Forces and potentials from energy bounds for ¹A₁, ³A₁ and ³B₂ in BeH₂⁴⁺ (isosceles triangle with apex angle 30°, R = 1.25 bohr)

Two electrons move in the continuum around fixed nuclei: H(1) and H(2) are each a distance R from Be, at an angle of 30°, where R = 1.25. In atomic units Ĥ = h₁ + h₂ + 1/r₁₂, with h = −∇²/2 − 1/r_H(1) − 4/r_Be − 1/r_H(2). Energies omit the nuclear repulsion, 1/0.647 + 2·4/1.25 ≈ 7.95. The point group is C2v, with H(1) at (0, 0.32, −0.80), Be at (0, 0, 0.40) and H(2) at (0, −0.32, −0.80). In each of the sectors ¹A₁ (totally symmetric), ³A₁ and ³B₂ (transforming like y), the levels are E₀ ≤ E₁ ≤ …, with each multiplet counted once. What does an enclosure of E₀ prove about the exact state?

Bounds are rounded outwards (lower ones and ρ down, upper ones up), and the factor 2λ + 2c − s is rounded up. Relative widths come from the printed numbers.

Certified lower bounds on the levels of h include −9.618 (1a₁), −4.655 (2a₁), −3.457 (1b₂), −3.006 (3a₁), −2.316 (4a₁), −2.118 (2b₂) and −1.676 (3b₂). Their sums bound the levels of Ĥ, as the repulsion is positive. Bazley's projection, 1/r₁₂ ≥ (Q r₁₂ Q)⁻¹ with Q spanned by the pairs of 21 orbitals, restores part of it:

sector | some low configurations without repulsion | Bazley's E₀ ≥ | Bazley's E₁ ≥
¹A₁ | (1a₁)² −19.236, 1a₁ 2a₁ −14.273, 1a₁ 3a₁ −12.624 | −17.120 | −13.308
³A₁ | 1a₁ 2a₁ −14.273, 1a₁ 3a₁ −12.624, 1a₁ 4a₁ −11.934 | −13.423 | −11.832
³B₂ | 1a₁ 1b₂ −13.075, 1a₁ 2b₂ −11.736, 1a₁ 3b₂ −11.294 | −12.195 | −11.128

A normalized ψ of K correlated Gaussians has λ = ⟨Ĥ⟩ and r = (Ĥ − λ)ψ. Even with half its kinetic energy, h is certified to stay above −18.6. So with T the electrons' kinetic energy and any s > 0, Ĥ + c ≥ (T + s)/2 for c = 37.2 + s/2. Given ρ ≤ E₁ and μ ≥ ⟨r|(Ĥ + c)⁻¹|r⟩, the weighted Temple inequality bounds λ − E₀ by ε = μ(ρ + c)/(ρ − λ). Where Bazley's bound on E₀ is closer, ε is the distance to that. The part χ of ψ orthogonal to the exact state lies above ρ and has ⟨χ|Ĥ − E₀|χ⟩ ≤ ε, so ‖χ‖² ≤ b = ε/(ρ − λ) and ⟨χ|T|χ⟩ ≤ τ = 2ε + (2λ + 2c − s)b. By hydrogen's inequality ⟨χ|1/r|χ⟩ ≤ ‖χ‖‖∇χ‖, its 1/r₁₂ is at most √(bτ), and its Σ1/r over both electrons twice that. For an operator A ≥ 0, √⟨A⟩ obeys the triangle inequality, so the exact mean lies between the two values (√⟨ψ|A|ψ⟩ ± √⟨χ|A|χ⟩)², once the larger is divided by 1 − b. Each step is rounded outwards, with μ covering the rounding of λ, and each ± has one more unit in its last digit for the rounding of the root before it.

¹A₁ has ρ = −13.308, s = 10 and c = 42.2. Some smaller bases give:

K | λ | μ | ε | b | τ | √(T in ψ) ± √τ | exact T
16 | −16.9037 | 0.00567 | 0.0456 | 0.0127 | 0.607 | 3.676 ± 0.781 | [8, 21]
32 | −16.90604 | 0.000584 | 0.00469 | 0.00131 | 0.0626 | 3.676 ± 0.252 | [11.7, 15.5]
64 | −16.906268 | 3.72×10⁻⁵ | 0.000299 | 8.31×10⁻⁵ | 0.00398 | 3.6758 ± 0.0632 | [13.05, 13.99]

At K = 128 (21 s), λ = −16.9062811 and μ = 3.01×10⁻⁶. Rounding up, ε = 0.0000242, b = 0.0000242/3.5982811 = 6.73×10⁻⁶, τ = 2·0.0000242 + 40.59·6.73×10⁻⁶ = 0.000322 and √(bτ) = 4.66×10⁻⁵.

A | mean in ψ | its root ± √(bound in χ) | exact mean | relative width
T | 13.51181 | 3.6758 ± 0.0181 | [13.37, 13.65] | 2.1%
1/r₁₂ | 2.167368 | 1.47220 ± 0.00684 | [2.147, 2.188] | 1.9%
Σ1/r_H(1) | 1.659662 | 1.28828 ± 0.00967 | [1.634, 1.685] | 3.1%
Σ1/r_Be | 7.316534 | 2.70491 ± 0.00967 | [7.26, 7.37] | 1.5%

³A₁ has ρ = −11.832, s = 10 and c = 42.2. Some smaller bases give:

K | λ | μ | ε | b | τ | √(T in ψ) ± √τ | exact T
32 | −13.4073 | 0.00177 | 0.0157 | 0.00997 | 0.506 | 3.229 ± 0.713 | [6.3, 15.7]
64 | −13.40804 | 0.000168 | 0.00324 | 0.00206 | 0.105 | 3.229 ± 0.326 | [8.4, 12.7]
128 | −13.408110 | 1.98×10⁻⁵ | 0.000382 | 0.000243 | 0.0124 | 3.229 ± 0.113 | [9.7, 11.2]

At K = 256 (69 s), λ = −13.4081168 and μ = 2.84×10⁻⁶. Rounding up, ε = 0.0000548, b = 0.0000548/1.5761168 = 3.48×10⁻⁵, τ = 2·0.0000548 + 47.59·3.48×10⁻⁵ = 0.00177 and √(bτ) = 0.000249.

A | mean in ψ | its root ± √(bound in χ) | exact mean | relative width
T | 10.42501 | 3.2288 ± 0.0422 | [10.15, 10.70] | 5.3%
1/r₁₂ | 0.83336 | 0.9129 ± 0.0159 | [0.804, 0.863] | 7.1%
Σ1/r_H(1) | 2.43677 | 1.5610 ± 0.0225 | [2.36, 2.51] | 6.2%
Σ1/r_Be | 4.94824 | 2.2245 ± 0.0225 | [4.84, 5.05] | 4.2%

³B₂ has ρ = −11.128, s = 10 and c = 42.2. Some smaller bases give:

K | λ | μ | ε | b | τ | √(T in ψ) ± √τ | exact T
32 | −12.1726 | 0.00160 | 0.0224 | 0.0215 | 1.13 | 3.12 ± 1.08 | [4, 19]
64 | −12.17330 | 0.000211 | 0.00628 | 0.00601 | 0.314 | 3.120 ± 0.562 | [6.5, 13.7]
128 | −12.173373 | 2.97×10⁻⁵ | 0.000883 | 0.000845 | 0.0441 | 3.120 ± 0.211 | [8.4, 11.2]

At K = 256 (85 s), λ = −12.173383 and μ = 7.22×10⁻⁶. Rounding up, ε = 0.000215, b = 0.000215/1.045383 = 0.000206, τ = 2·0.000215 + 50.06·0.000206 = 0.0108 and √(bτ) = 0.00150.

A | mean in ψ | its root ± √(bound in χ) | exact mean | relative width
T | 9.7349 | 3.120 ± 0.105 | [9.0, 10.5] | 15%
1/r₁₂ | 0.84322 | 0.9183 ± 0.0389 | [0.77, 0.92] | 18%
Σ1/r_H(1) | 1.64010 | 1.2807 ± 0.0549 | [1.50, 1.79] | 18%
Σ1/r_Be | 4.86781 | 2.2063 ± 0.0549 | [4.62, 5.12] | 10%

The total energy E is E₀ ∈ [λ − ε, λ] plus the centres' own [7.9454, 7.9455]. The virial theorem gives the force on a uniform stretch, −R dE/dR = E + ⟨T⟩:

state | E | E + ⟨T⟩ | dE/dR | the frame tends to
¹A₁ | [−8.9610, −8.9607] | [4.4090, 4.6893] | [−3.76, −3.52] | expand
³A₁ | [−5.4628, −5.4626] | [4.6872, 5.2374] | [−4.19, −3.74] | expand
³B₂ | [−4.2282, −4.2278] | [4.7718, 6.2722] | [−5.1, −3.8] | expand

The exact means are ordered (with overlapping ones in braces) as follows.
T: {³B₂, ³A₁} < ¹A₁
1/r₁₂: {³B₂, ³A₁} < ¹A₁
Σ1/r_H(1): {³B₂, ¹A₁} < ³A₁
Σ1/r_Be: {³B₂, ³A₁} < ¹A₁